Glauber dynamics of the Ising antiferromagnet in a field on the dice lattice

Every site of the dice lattice (each hub site has 6 neighbours; each rim site has 3 neighbours) has a spin + or −. A configuration's weight has a factor 3/4 per bond with equal spins and 2 per +. At rate 1 each site is redrawn given the rest. Bound the generator's least nonzero decay rate Δ, for all large periodic systems whose sides are multiples of 6 cells.

All bounds and ranges are rounded outwards (lower limits down, upper ones up). The percentage width comes from the printed bounds.

Dobrushin's bound. A one-site difference between two coupled copies heals at rate 1. It spreads to a neighbour no faster than its influence, the total variation by which it changes that neighbour's law. So Δ ≥ 1 − Σ influence. Throughout, outside neighbours are treated as independent, even if shared or adjacent, which only adds cases. A site's law, as one neighbour (the partner) changes, with one row for each value of its odds:
other neighbours | odds +:− without the partner | P(+) if the partner is +, − | influence (decimals rounded up)
hub site:
+++++ | 243:512 | 729/2777, 81/209 | 0.1251
++++− | 27:32 | 81/209, 9/17 | 504/3553
+++−− | 3:2 | 9/17, 2/3 | 7/51
++−−− | 8:3 | 2/3, 32/41 | 14/123
+−−−− | 128:27 | 32/41, 512/593 | 0.0830
−−−−− | 2048:243 | 512/593, 8192/8921 | 0.0549
rim site:
++ | 9:8 | 27/59, 3/5 | 42/295
+− | 2:1 | 3/5, 8/11 | 7/55
−− | 32:9 | 8/11, 128/155 | 168/1705
With the largest influences rounded up, weighting hub and rim sites 7:5 multiplies each term by the neighbour's weight over the site's, and 1 − max((30/7)·42/295, (21/5)·0.1419) gives Δ ≥ 23/59.

Pairs. Minus the generator is a sum H of projectors hₓ = 1 − (conditional average over site x), which commute unless adjacent, so H² ≥ H + Σ{h,h′} over bonds. Also {h,h′} ≥ −c(th + h′/t) for any t > 0, with c the two sites' maximal correlation given the rest. The largest distinct values:
their odds without each other | joint weights | c²
243:512, 9:8 | [[2187,2592], [6144,4096]] | 0.0178
27:32, 9:8 | [[243,288], [384,256]] | 48384²/(531·640·627·544) = 0.0202
27:32, 2:1 | [[81,54], [128,48]] | 3024²/(135·176·209·102) = 0.0181
3:2, 9:8 | [[27,32], [24,16]] | 336²/(59·40·51·48) = 98/5015
3:2, 2:1 | [[9,6], [8,3]] | 21²/(15·11·17·9) = 49/2805
8:3, 9:8 | [[54,64], [27,18]] | 756²/(118·45·81·82) = 0.0162
So c ≤ 0.1422. Then weighting hub and rim sites 7:5 multiplies each term by the neighbour's weight over the site's, and 1 − max((30/7)·0.1422, (21/5)·0.1422) gives Δ ≥ 0.390.

The coefficient of h may depend on the other sites, which h leaves alone. An exact check shows {h,h′} + ah + a′h′ ≥ 0 with these a, listed by the site's odds without its partner, for partner +, −:
hub site: 243:512 → 0.1, 0.08; 27:32 → 0.1, 0.1; 3:2 → 0.09, 0.12; 8:3 → 0.07, 0.12; 128:27 → 0.05, 0.11; 2048:243 → 0.03, 0.1
rim site: 9:8 → 0.19, 0.23; 2:1 → 0.17, 0.22; 32:9 → 0.13, 0.19
Over its bonds, a site's a add up, for example, to 6·0.1 = 0.6 amid ++++++ (hub); 0.08 + 5·0.1 = 0.58 amid +++++− (hub); 2·0.1 + 4·0.09 = 0.56 amid ++++−− (hub); 3·0.12 + 3·0.07 = 0.57 amid +++−−− (hub); 4·0.12 + 2·0.05 = 0.58 amid ++−−−− (hub); 3·0.19 = 0.57 amid +++ (rim); 0.23 + 2·0.17 = 0.57 amid ++− (rim); 2·0.22 + 0.13 = 0.57 amid +−− (rim). The largest possible sum is 0.6, so Δ ≥ 0.4.

Clusters. A semidefinite program shares the products in H² among the bonds and the connected sets of k sites, so that each set's Σb{h,h′} + Σah is ≥ 0 for every boundary. Then Δ ≥ 1 − Σa, summed over the sets that contain a site.
k | shapes | boundary cases | Δ ≥ (each a constant) | Δ ≥ (each a depends on the neighbours) | unknowns in the latter | seconds
2 | 1 | 18 | 0.397 | 0.447 | 18 | 0.02
3 | 2 | 90 | 0.414 | 0.452 | 61 | 0.1
4 | 4 | 339 | 0.438 | 0.455 | 136 | 2
Without the positive products of non-neighbours, k = 4 gives 0.453.

Upper bound. Δ ≤ ⟨H²⟩/⟨H⟩ for any test function. Take Σεₓuₓ, with u = 1, −1 on +, − and ε alternating in sign, of size 3:2 on hub and rim sites. With dₓ = hₓuₓ, the ratio is 1 + 2Σ_bonds Re(ε*ε′)⟨dd′⟩/Σ_sites |ε|²⟨d²⟩. Each average lies between its extremes over all boundary conditions of a surrounding patch:
patch | ⟨d²⟩ hub | ⟨d²⟩ rim | ⟨dd′⟩ | Δ ≤
9 sites (0.02 s) | 0.831 to 0.909 | 0.798 to 0.949 | 0.1 to 0.125 | 0.544
14 sites (0.04 s) | 0.852 to 0.902 | 0.824 to 0.916 | 0.103 to 0.122 | 0.520
20 sites (0.6 s) | 0.867 to 0.898 | 0.848 to 0.892 | 0.107 to 0.115 | 0.494
Per cell, the last is 1 + (−72·0.107)/(9·0.898 + 8·0.892). So 0.455 ≤ Δ ≤ 0.494, a width of 7.9% of the upper bound.